Bosons with attraction between neighbours on the zincblende lattice at filling 1

Each site of the infinite zincblende lattice (the diamond net, with A and B sites alternating) holds any number of bosons, n = b†b. An A site (1/2 of all) has 4 neighbours, and a B site has 4 neighbours.
H = −Σ_⟨ij⟩ K_ij − 0.2 Σ_⟨ij⟩ n_i n_j + Σ u_i, with K_ij = b_i†b_j + h.c. and u = 2n(n − 1), to which B sites add (2/3)n.
Bound e, the lowest energy per site at mean density ⟨n⟩ = 1.

Bounds and percentage ranges are rounded outwards (lower ends down, upper ends up), and the tail's coefficients down. Gaps and other percentages come from the printed numbers.

Anderson's bound writes H as a sum of overlapping cluster Hamiltonians h, each at least its lowest level. A chemical potential handles the density: replacing u by v = u + n shifts e by 1. Each h conserves N = Σ n, so small N can be diagonalized (levels at or near the minimum are rounded down, to certified floors). For the tail of large N, h is bounded by a sum of one-site floors, since ±K_ij ≤ n_i + n_j, and 2n_i n_j ≤ n_i² + n_j².
A bond, from A to B, has h = −K₁₂ − 0.2n₁n₂ + ¼v₁ + ¼v₂. On |0, 2⟩, |1, 1⟩, |2, 0⟩ it is [11/6, −√2, 0; −√2, 7/15, −√2; 0, −√2, 3/2]. For N = 0…4 the lowest levels are 0, −0.67, −1.0251, −1.004, −0.605. For whole n the floor is 0.4n² − 1.25n ≥ 0.7n − 2.3 on A and 0.4n² − (13/12)n ≥ 0.7n − 59/30 on B, so h ≥ 0.7N − 64/15, which is at least −0.7667 from N = 5 on. So e ≥ −1 + 2 × (−1.0251) ≥ −3.051.

For the star of bonds around an A site, let h be 0.52u + 0.67n at the centre, plus the mean of 0.39u + 0.97n − 1.8K − 0.416n n_centre over its 4 neighbours. For N = 0…7 the lowest levels are 0, −0.429, −0.69, −0.849, −0.9213, −0.912, −0.822, −0.652, and none is below −0.402 from there to N = 11. For whole n the floor is 0.832n² − 2.17n ≥ 0.4n − 1.812 on the centre and 0.143n² − 0.3375n ≥ 0.4n − 0.9255 on each of 4 tips, so h ≥ 0.4N − 5.514, which is at least −0.714 from N = 12 on.
For the star of bonds around a B site, let h be 0.61u + 0.47n at the centre, plus the mean of 0.48u + 0.77n − 2.2K − 0.384n n_centre over its 4 neighbours. For N = 0…9 the lowest levels are 0, −0.617, −1.059, −1.379, −1.593, −1.705, −1.7128, −1.618, −1.42, −1.12, and none is below −0.719 from there to N = 13. For whole n the floor is 1.028n² − (763/300)n ≥ 0.6n − 2.1747 on the centre and 0.192n² − 0.5975n ≥ 0.6n − 1.8645 on each of 4 tips, so h ≥ 0.6N − 9.6327, which is at least −1.2327 from N = 14 on.
The stars add up to H with u replaced by u + 1.44n, so e ≥ −1.44 + 1/2 × (−0.9213) + 1/2 × (−1.7128) ≥ −2.758.

Trial states bound e from above. The best Gutzwiller product of one-site states that was found has probabilities P(0), P(1), … ≈ 0.240, 0.510, 0.217, 0.031, 0.002, <0.001, … with |⟨b⟩| = 0.98 on A, and 0.286, 0.501, 0.187, 0.025, 0.001, <0.001, … with |⟨b⟩| = 0.94 on B. From its unrounded amplitudes, on-site energy 1.502, neighbours' interaction −0.399 and hopping −3.684 give e ≤ −2.581. Products of clusters of 2 sites, holding 1/4 of the bonds, give −2.588. Those of 4 sites, holding 3/8 of the bonds, give −2.592.

In the table, a cluster's bonds first have equal weights within a class, each with its share of its ends. Then each u, n, K_ij and n_i n_j gets its own weight. The chemical potential is optimized for every entry. Sectors up to the listed N are certified one by one, on symmetric states, which hold the lowest level by Perron–Frobenius. A double star is a bond and every bond that touches it. Gaps from the reweighted bounds to −2.592 are relative to T = 3.68, the size of the hopping energy in the cluster product.
clusters | sites | N ≤ | states in the largest sector | e ≥ (equal) | e ≥ (reweighted) | gap | seconds
bonds | 2 | 24 | 25 | −3.051 | −3.051 | 12% | 0.07
stars | 5, 5 | 13 | 194 | −2.756 | −2.750 | 4.3% | 0.3
hexagons | 6 | 15 | 2706 | −2.754 | −2.754 | 4.4% | 0.3
double stars | 8 | 19 | 40898 | −2.712 | −2.698 | 2.9% | 10

Once averaged over the lattice's symmetries, a state has the same ⟨n⟩, ⟨u⟩ and ⟨K⟩ throughout each class, and reweighting exploits that. The optimum of the equally weighted double stars has these uncertified averages:
part | averages | its best share of the class's u or K
α: 1 B site of degree 4 | ⟨n⟩ = 0.95, ⟨u⟩ = 1.61 | 0.75
β: 1 A site of degree 4 | ⟨n⟩ = 1.05, ⟨u⟩ = 1.18 | 0.73
γ: 3 B sites of degree 1 | ⟨n⟩ = 0.95, ⟨u⟩ = 1.54 | 0.25
δ: 3 A sites of degree 1 | ⟨n⟩ = 1.05, ⟨u⟩ = 1.10 | 0.27
1 bond α–β | ⟨K⟩ = 1.80 | 0.43
3 bonds β–γ | ⟨K⟩ = 1.87 | 0.28
3 bonds α–δ | ⟨K⟩ = 1.87 | 0.29
After reweighting, ⟨u⟩ = 1.60 on B sites, ⟨u⟩ = 1.16 on A sites and ⟨K⟩ = 1.86 on bonds. Leaving the weights of n, of u or of the bonds unoptimized gives −2.700, −2.706 or −2.710. With all weights free, also making equivalent sites agree on every P(n) up to n = 4 adds nothing visible. At the reweighted optimum (−2.698) the 8-site cluster has N = 8. Thus −2.698 ≤ e ≤ −2.592, and the Gutzwiller bound is too high by 0.29% to 3.2% of T.

With the hopping scaled by s, using reweighted stars:
s | e ≥ | Gutzwiller e ≤ | its largest |⟨b⟩|
1/4 | −0.273 | −0.157 | 0.69
1/2 | −0.964 | −0.832 | 0.91
3/4 | −1.829 | −1.677 | 0.96
5/4 | −3.696 | −3.514 | 0.99
3/2 | −4.657 | −4.463 | 0.99
2 | −6.603 | −6.392 | 1.00
As e is concave in s, the true hopping energy at s = 1 is at least (−6.603 + 2.592)/1 = −4.011 and at most (−2.592 + 0.964)/0.5 = −3.256.